Two-sided bounds on the π ionization energies of 2,6-lutidine

2,6-Lutidine, C₇H₉N, has the SMILES Cc1cccc(C)n1, whose order numbers its heavy atoms. Its heavy atoms are held planar, with these (x, y, z) in Å and their images under x → −x and y → −y: C1 (0, −2.43, −1.02), C2 (0, −1.16, −0.20), C3 (0, −1.20, 1.20), C4 (0, 0, 1.90), N8 (0, 0, −0.88), H on C1 (−0.88, −3.04, −0.81), H on C1 (0, −2.18, −2.09). The other hydrogens lie on the outer bisectors, with C–H = 1.09 Å. π means odd in x. Ĥ is the Coulomb Hamiltonian of 8 of its 10 valence π electrons (50 electrons in all are frozen) in 8 orbitals: π₂² π₃² π₄² π₅² of Hartree–Fock (RHF) in 6-31G, and the lowest 4 of the 5 virtual π combinations closest to the STO-3G space. Its rounded integrals define a finite-basis problem, not the continuum one. Energies are in eV, with totals counted from E(RHF) = −324.643 Eh. The Fock levels are π₂ −15.43 (42% on H), π₃ −13.57 (20% on H), π₄ −10.18, π₅ −8.92 (27% each on C3 and C5), π₆ 5.69 (34% on C4), π₇ 5.94 (26% each on C2 and C6), π₈ 11.74 (19% on C4) and π₉ 18.72 (49% on H). Percentages are uncertified weights of orbitals on atoms (all H together) and, below, of vectors in excitations i → a of the RHF determinant (only the largest are listed).

ψ is the lowest of 900 ¹A₁ states (in C₂v). Bound the vertical ionization energies I₁ ≤ I₂ ≤ …, counted within each symmetry, to ²A₂ and ²B₁ states of C₇H₉N⁺ in the same orbitals, with trial spaces of up to n + 1 holes and n particles (1h, 2h1p, …) and sharp floors under higher levels. Bounds are rounded outwards. Widths are taken from the printed bounds; other table entries, intermediate steps and diagnostics use unrounded values.

As exceptions, the intervals for I + ε and comparisons between bounds come from the printed numbers. In the tables, the Ritz value θ₁ is an upper bound, and so is rounded up.

A converged Temple bound fixes ψ's energy at −1.6680. Counted from there, Ritz values θ_j are upper bounds on I_j. Let W be the Gram matrix of their residuals, with W₁₁ = σ₁². Let β_m be level m + 1, rounded down after an untimed diagonalization and proved by a Cholesky factorization, so that I_(m+1) ≥ β_m. If θ_m < β_m, the eigenvalues of the m×m matrix θ_j δ_jk − W_jk/√((β_m − θ_j)(β_m − θ_k)) are lower bounds on I₁ to I_m (Lehmann; Temple for m = 1).

²A₂ has 1176 states, beginning with 92% π₅ hole, 87% π₂ hole, 53% π₅² → π₇ and 51% π₄ π₅ → π₆, and β₁ = 15.30, β₂ = 15.63 and β₃ = 17.32. The bare π₅ hole has θ = 8.917 + 1.668, and 24% of its variance is from 2h1p terms; its largest part is 17% π₄² π₅ → π₆². At 4h3p, θ₁ = 9.096, θ₂ = 15.364, W₁₁ = 0.7202, W₂₂ = 2.237 and |W₁₂| = 0.2971. Temple gives I₁ ≥ 9.096 − 0.7202/(15.30 − 9.096) ≈ 8.97. For m = 2 the diagonal is 9.096 − 0.7202/6.534 = 8.99 and 15.364 − 2.237/0.266 = 6.95, and the coupling 0.2971/√(6.534×0.266) = 0.225, so I₁ ≥ 6.94 and I₂ ≥ 9.01.
space | size | ms | θ₁ | σ₁ | I₁ ≥ (m = 1) | I₁ ≥ (m = 2) | I₁ ≥ (m = 3) | I₂ without β₁
1h | 2 | 3 | 10.59 | 5.66 | 3.78 | – | – | ≤ 17.11
2h1p | 34 | 3 | 10.04 | 4.85 | 5.56 | – | −71.34 | [−24.05, 16.69]
3h2p | 206 | 5 | 9.14 | 1.43 | 8.79 | −1.95 | 1.39 | [8.88, 15.42]
4h3p | 588 | 28 | 9.096 | 0.849 | 8.979 | 6.943 | 9.006 | [14.15, 15.37]
5h4p | 970 | 110 | 9.0824 | 0.115 | 9.0802 | 9.0803 | 9.0807 | [15.277, 15.309]
6h5p | 1142 | 180 | 9.0823 | 0.0522 | 9.0818 | 9.0818 | 9.0819 | [15.296, 15.309]
At 4h3p, m = 3 is 1.3 times as tight as Temple. At 3h2p, m = 2 is 32 times looser than Temple.

²B₁ has 1176 states, beginning with 91% π₄ hole, 78% π₃ hole, 50% π₄ π₅ → π₇ and 30% π₄ π₅ → π₇, and β₁ = 12.65, β₂ = 16.38 and β₃ = 17.28. The bare π₄ hole has θ = 10.181 + 1.668, and 31% of its variance is from 2h1p terms; its largest part is 13% π₄ π₅² → π₇². At 3h2p, Temple gives I₁ ≥ 10.227 − 1.524²/(12.65 − 10.227) ≈ 9.26.
space | size | ms | θ₁ | σ₁ | I₁ ≥ (m = 1) | I₁ ≥ (m = 2) | I₁ ≥ (m = 3) | I₂ without β₁
1h | 2 | 3 | 11.85 | 5.78 | −29.92 | −21.46 | – | [4.48, 15.25]
2h1p | 34 | 3 | 11.06 | 4.69 | −2.80 | 2.92 | – | [6.91, 13.88]
3h2p | 206 | 4 | 10.23 | 1.52 | 9.26 | 9.84 | −1.31 | [11.75, 12.75]
4h3p | 588 | 22 | 10.183 | 0.801 | 9.922 | 10.078 | 10.091 | [12.40, 12.69]
5h4p | 970 | 95 | 10.1704 | 0.128 | 10.1637 | 10.1677 | 10.1680 | [12.6513, 12.6567]
6h5p | 1142 | 150 | 10.1702 | 0.0440 | 10.1693 | 10.1698 | 10.1698 | [12.6551, 12.6564]
At 4h3p, m = 3 is 2.8 times as tight as Temple. At 3h2p, m = 3 is 12 times looser than Temple.

The best bounds, including those from β, compare with Koopmans' theorem (ε is the Fock level, as rounded) as follows, for the distinct tabulated levels enclosed to within 2 eV:
state | largest part | I | width/I | Koopmans' −ε | I + ε
1 ²A₂ | 92% π₅ hole | [9.0819, 9.0823] | 0.0044% | 8.92 | [0.1619, 0.1623]
1 ²B₁ | 91% π₄ hole | [10.1698, 10.1702] | 0.0039% | 10.18 | [−0.0102, −0.0098]
2 ²B₁ | 78% π₃ hole | [12.6551, 12.6564] | 0.010% | 13.57 | [−0.9149, −0.9136]
2 ²A₂ | 87% π₂ hole | [15.30, 15.309] | 0.059% | 15.43 | [−0.130, −0.121]